Cutting a C₂₀H₁₂ hydrocarbon with one pentagon and four hexagons into fragments: lower bounds in the Hubbard model

The molecule is C₂₀H₁₂, with the SMILES C1=Cc2cc3cc4ccccc4cc3c3cccc1c23. Its 20 carbons, numbered in that order, have one π orbital each, and the 24 bonds are 1–2–…–20, 1–19, 3–20, 5–14, 7–12 and 15–20. The Hamiltonian is H = −t Σ hᵢⱼ + U Σ nᵢ↑nᵢ↓, where hᵢⱼ = Σσ (c†ᵢσ cⱼσ + h.c.) hops along a bond. Here t = 1 and U = 12, so energies are in units of t.

We bound E₀, the lowest energy of this finite lattice model with 20 π electrons, using interacting pieces of at most six atoms.

Bounds are rounded outwards (lower ones down, upper ones up). Gaps and percentages come from the printed numbers.

From above, the best determinant found, which breaks spin symmetry with |n↑ − n↓| up to 0.99, gives −3.799 and a matrix-product state of bond dimension 300 gives E₀ ≤ −5.082, with a hopping energy of −9.94. For a lower bound, put xᵢ = nᵢ − 1 and qᵢ = xᵢ²/2. Since Σxᵢ = 0, the on-site terms equal 12Σqᵢ, and any multiple μΣxᵢ can be subtracted. If H is cut into pieces, E₀ is at least the sum of their lowest eigenvalues, each taken over all electron numbers N and spins S (Anderson's bound).

Start with the stars (an atom and its neighbours). Each term is shared equally among those of the 20 pieces that contain it. Here μ = 0. Like pieces share a row.

piece | how many | N, S | energy ≥
−(1/2)(h₁₂ + h₂₃) + 4(q₁ + q₂) + 3q₃ | 6 | 3, 1/2 | −0.3773
−(1/2)(h₁,₁₉ + h₁₈,₁₉ + h₁₉,₂₀) + 4(q₁ + q₁₈) + 3(q₁₉ + q₂₀) | 5 | 4, 1 | −0.5516
−(1/2)(h₃₄ + h₄₅) + 3(q₃ + q₅) + 4q₄ | 3 | 3, 1/2 | −0.3998
−(1/2)(h₃,₂₀ + h₁₅,₂₀ + h₁₉,₂₀) + 3(q₃ + q₁₅ + q₁₉ + q₂₀) | 1 | 4, 1 | −0.6017
−(1/2)(h₅,₁₄ + h₁₃,₁₄ + h₁₄,₁₅) + 3(q₅ + q₁₄ + q₁₅) + 4q₁₃ | 2 | 4, 1 | −0.5769
−(1/2)(h₈₉ + h₉,₁₀) + 4(q₈ + q₉ + q₁₀) | 3 | 3, 1/2 | −0.3539

So E₀ ≥ −6×0.3773 − 5×0.5516 − 3×0.3998 − 0.6017 − 2×0.5769 − 3×0.3539 = −9.0384. The pieces' ground states disagree: ⟨h₁₅,₁₆⟩ is 0.61 in {14, 15, 16, 20} but 0.79 in {15, 16, 17} (the trial state has 0.41), and ⟨q₂₀⟩ is 0.030 in {14, 15, 16, 20} but 0.076 in {3, 15, 19, 20} (the trial state has 0.023). Moving a little of a term to the piece where it contributes the higher energy raises the sum.

The next table tunes the shares, then adds a free-electron piece that spans the whole graph (its minimum is −Σ|one-electron levels|), and then lets overlapping pieces trade terms Sᵢ·Sⱼ, xᵢxⱼ and longer hops that cancel in the sum. Each entry has its own tuned μ.

pieces | how many | atoms in each | equal | tuned | free piece | trades | gap/hopping energy | seconds
bonds | 24 | 2 | −17.03 | −16.84 | −16.48 | −16.48 | 115% | 6.4
stars | 20 | 3–4 | −9.04 | −6.51 | −6.51 | −6.44 | 14% | 9.5
connected triples | 36 | 3 | −10.20 | −8.05 | −8.05 | −8.03 | 30% | 25
pentagons and hexagons | 5 | 5–6 | −6.94 | −6.83 | −6.83 | −6.79 | 17% | 13
connected sets of four | 62 | 4 | −9.69 | −6.28 | −6.28 | −5.95 | 8.7% | 420
bonds with all their neighbours | 24 | 4–6 | −8.40 | −5.88 | −5.88 | −5.61 | 5.3% | 98

For the bonds with all their neighbours, the three steps remove 76%, 0% and 8% of the equal shares' gap. The stars end above the pentagons and hexagons, although the latter have up to six atoms.

Here is a whole certificate on the pentagons and hexagons, with the shares from the column “tuned” rounded. Here μ = 0. A piece's slack is its mean in the trial state less its bound.

piece | copies | N, S | energy ≥ | slack
−(h₁₂ + h₁,₁₉ + h₂₃) − 0.7(h₃,₂₀ + h₁₉,₂₀) + 12(q₁ + q₂) + 7.2q₃ + 7q₁₉ + 4.9q₂₀ | 1 | 5, 1/2 | −1.139 | 0.370
−(h₃₄ + h₄₅ + h₁₄,₁₅) − 0.3h₃,₂₀ − 0.6(h₅,₁₄ + h₁₅,₂₀) + 4.8q₃ + 12q₄ + 6.1q₅ + 8(q₁₄ + q₁₅) + 4q₂₀ | 1 | 6, 0 | −1.377 | 0.525
−(h₅₆ + h₆₇ + h₁₂,₁₃ + h₁₃,₁₄) − 0.4(h₅,₁₄ + h₇,₁₂) + 5.9q₅ + 12(q₆ + q₁₃) + 5.4(q₇ + q₁₂) + 4q₁₄ | 1 | 6, 0 | −1.497 | 0.388
−(h₇₈ + h₈₉ + h₉,₁₀ + h₁₀,₁₁ + h₁₁,₁₂) − 0.6h₇,₁₂ + 6.6(q₇ + q₁₂) + 12(q₈ + q₉ + q₁₀ + q₁₁) | 1 | 6, 0 | −1.473 | 0.253
−(h₁₅,₁₆ + h₁₆,₁₇ + h₁₇,₁₈ + h₁₈,₁₉) − 0.4h₁₅,₂₀ − 0.3h₁₉,₂₀ + 4q₁₅ + 12(q₁₆ + q₁₇ + q₁₈) + 5q₁₉ + 3.1q₂₀ | 1 | 6, 0 | −1.346 | 0.213

So E₀ ≥ −1.139 − 1.377 − 1.497 − 1.473 − 1.346 = −6.832. The slacks add up to 1.749, which is this certificate's gap up to rounding, and 30% of that lies in the piece on {3, 4, 5, 14, 15, 20}. The best entry in the table of all the cuts gives −5.61 ≤ E₀ ≤ −5.082.